The order of the low levels of two electrons on two charges 3/2 at R = 3 bohr

Two electrons move in the continuum around fixed point charges: X(1) and X(2) are a distance R apart, where R = 3. In atomic units Ĥ = h₁ + h₂ + 1/r₁₂, with h = −∇²/2 − (3/2)/r_X(1) − (3/2)/r_X(2). Energies omit the Coulomb energy among the centres, (9/4)/3 = 0.75. The point group is D∞h, of whose rotations about the z axis only multiples of 45° are used to sort the states. Levels are numbered 1¹Σg⁺, 2¹Σg⁺, … in each sector. How much of their order can be proved?

Bounds are rounded outwards (lower ones down, upper ones up). Gaps come from the printed numbers.

The states of h below −0.223 are counted by the eigenvalues above 1 of its Birman–Schwinger kernel. Expanding that in 1300 Sturmians, with a bound on the rest, shows that eigenvalue number 30 is at most 0.978, so there are only 29: 5×σg + 4×σu + 4×πu + 2×πg + 2×δg + δu + φu. Gaussian orbitals |i⟩ approximate those, and 2×σg + πg + σu + πu more allow for correlation. Bounds on their residuals prove h ≥ Σ eᵢ|i⟩⟨i| − 0.223(1 − P), where P projects on all 36. These are the main ones used below, with their radius about the centre of charge and their e:

orbital | √⟨r²⟩ | e
1σg | 1.72 | −1.7015
1σu | 1.89 | −1.5460
1πu | 2.77 | −0.7547
2σg | 2.65 | −0.6696
3σg | 3.9 | −0.6217
2σu | 4.4 | −0.5414

Without repulsion a configuration has its bare energy, the sum of its e. A state with an electron outside P is only known to lie above −1.7015 − 0.223 = −1.9245, a ceiling on every bound from these orbitals. Bazley's projection restores part of the repulsion: by Cauchy–Schwarz, 1/r₁₂ is at least the operator that is (Q r₁₂ Q)⁻¹ on a set Q of configurations and 0 elsewhere, so that replacement lowers every level. Here Q holds all 1296 products, and the true Ĥ in the same space gives upper bounds (24 s). Each gap is relative to the level's distance below the one-electron ion at −1.701.

level | leading configuration (uncertified) | its bare energy | lower | upper | gap
1¹Σg⁺ | (1σg)² 74% | −1.7015 − 1.7015 = −3.4030 | −2.951 | −2.944 | 0.56%
1³Σu⁺ | 1σg 1σu 99% | −1.7015 − 1.5460 = −3.2475 | −2.910 | −2.906 | 0.33%
1¹Σu⁺ | 1σg 1σu 88% | −1.7015 − 1.5460 = −3.2475 | −2.489 | −2.428 | 8.4%
2¹Σg⁺ | (1σu)² 65% | −1.5460 − 1.5460 = −3.0920 | −2.439 | −2.387 | 7.6%
1³Πu | 1σg 1πu 92% | −1.7015 − 0.7547 = −2.4562 | −2.127 | −2.120 | 1.7%
1¹Πu | 1σg 1πu 84% | −1.7015 − 0.7547 = −2.4562 | −2.099 | −2.089 | 2.6%
1³Σg⁺ | 1σg 3σg 89% | −1.7015 − 0.6217 = −2.3232 | −2.069 | −2.065 | 1.1%
3¹Σg⁺ | 1σg 3σg 79% | −1.7015 − 0.6217 = −2.3232 | −2.053 | −2.044 | 2.6%
2³Σg⁺ | 1σg 2σg 82% | −1.7015 − 0.6696 = −2.3711 | −2.024 | −2.009 | 4.9%
2³Σu⁺ | 1σg 2σu 80% | −1.7015 − 0.5414 = −2.2429 | −2.016 | −2.011 | 1.6%
2¹Σu⁺ | 1σg 2σu 68% | −1.7015 − 0.5414 = −2.2429 | −2.016 | −2.010 | 1.9%
1¹Πg | 1σu 1πu 53% | −1.5460 − 0.7547 = −2.3007 | −2.008 | −2.003 | 1.7%
1³Πg | 1σu 1πu 56% | −1.5460 − 0.7547 = −2.3007 | −1.998 | −1.992 | 2.1%
4¹Σg⁺ | 1σg 2σg 52% | −1.7015 − 0.6696 = −2.3711 | −1.982 | −1.955 | 11%

The same calculation puts every other level at −1.925 or above, so exactly 6·1 + 2·2 + 4·3 + 2·6 = 34 states lie lower, counting each level's spin and spatial degeneracy. The proved order is 1¹Σg⁺ < 1³Σu⁺ < {1¹Σu⁺, 2¹Σg⁺} < 1³Πu < 1¹Πu < 1³Σg⁺ < 3¹Σg⁺ < {2³Σg⁺, 2³Σu⁺, 2¹Σu⁺} < 1¹Πg < 1³Πg < 4¹Σg⁺, with overlapping enclosures in braces. Repulsion puts 2¹Σu⁺ below 4¹Σg⁺, although 1σg 2σu starts 0.1282 above 1σg 2σg.

Separate Temple–Lehmann bounds with correlated Gaussians narrow 1¹Σg⁺ to [−2.9455219, −2.94551900], 1³Σu⁺ to [−2.90712767, −2.90712641], 1¹Σu⁺ to [−2.43918110, −2.43917788] and 2¹Σg⁺ to [−2.395561, −2.395543]. That sharpens the order to 1¹Σg⁺ < 1³Σu⁺ < 1¹Σu⁺ < 2¹Σg⁺ < 1³Πu < 1¹Πu < 1³Σg⁺ < 3¹Σg⁺ < {2³Σg⁺, 2³Σu⁺, 2¹Σu⁺} < 1¹Πg < 1³Πg < 4¹Σg⁺.

Where one configuration makes up at least half of both a triplet and a singlet of the same symmetry, the best of these enclosures test Hund's rule. The means are those of the pure configuration in each spin:

configuration | levels | ⟨r₁₂⟩ | ⟨1/r₁₂⟩ | singlet − triplet | lower level
1σg 1σu | 1³Σu⁺, 1¹Σu⁺ | 3.13, 1.44 | 0.349, 0.949 | [0.46794531, 0.46794979] | triplet
1σg 1πu | 1³Πu, 1¹Πu | 3.17, 2.90 | 0.369, 0.439 | [0.021, 0.038] | triplet
1σg 3σg | 1³Σg⁺, 3¹Σg⁺ | 4.03, 3.96 | 0.291, 0.340 | [0.012, 0.025] | triplet
1σg 2σg | 2³Σg⁺, 4¹Σg⁺ | 2.93, 2.82 | 0.406, 0.513 | [0.027, 0.069] | triplet
1σg 2σu | 2³Σu⁺, 2¹Σu⁺ | 4.41, 4.38 | 0.273, 0.310 | [−0.005, 0.006] | undecided
1σu 1πu | 1³Πg, 1¹Πg | 3.14, 3.10 | 0.373, 0.408 | [−0.016, −0.005] | singlet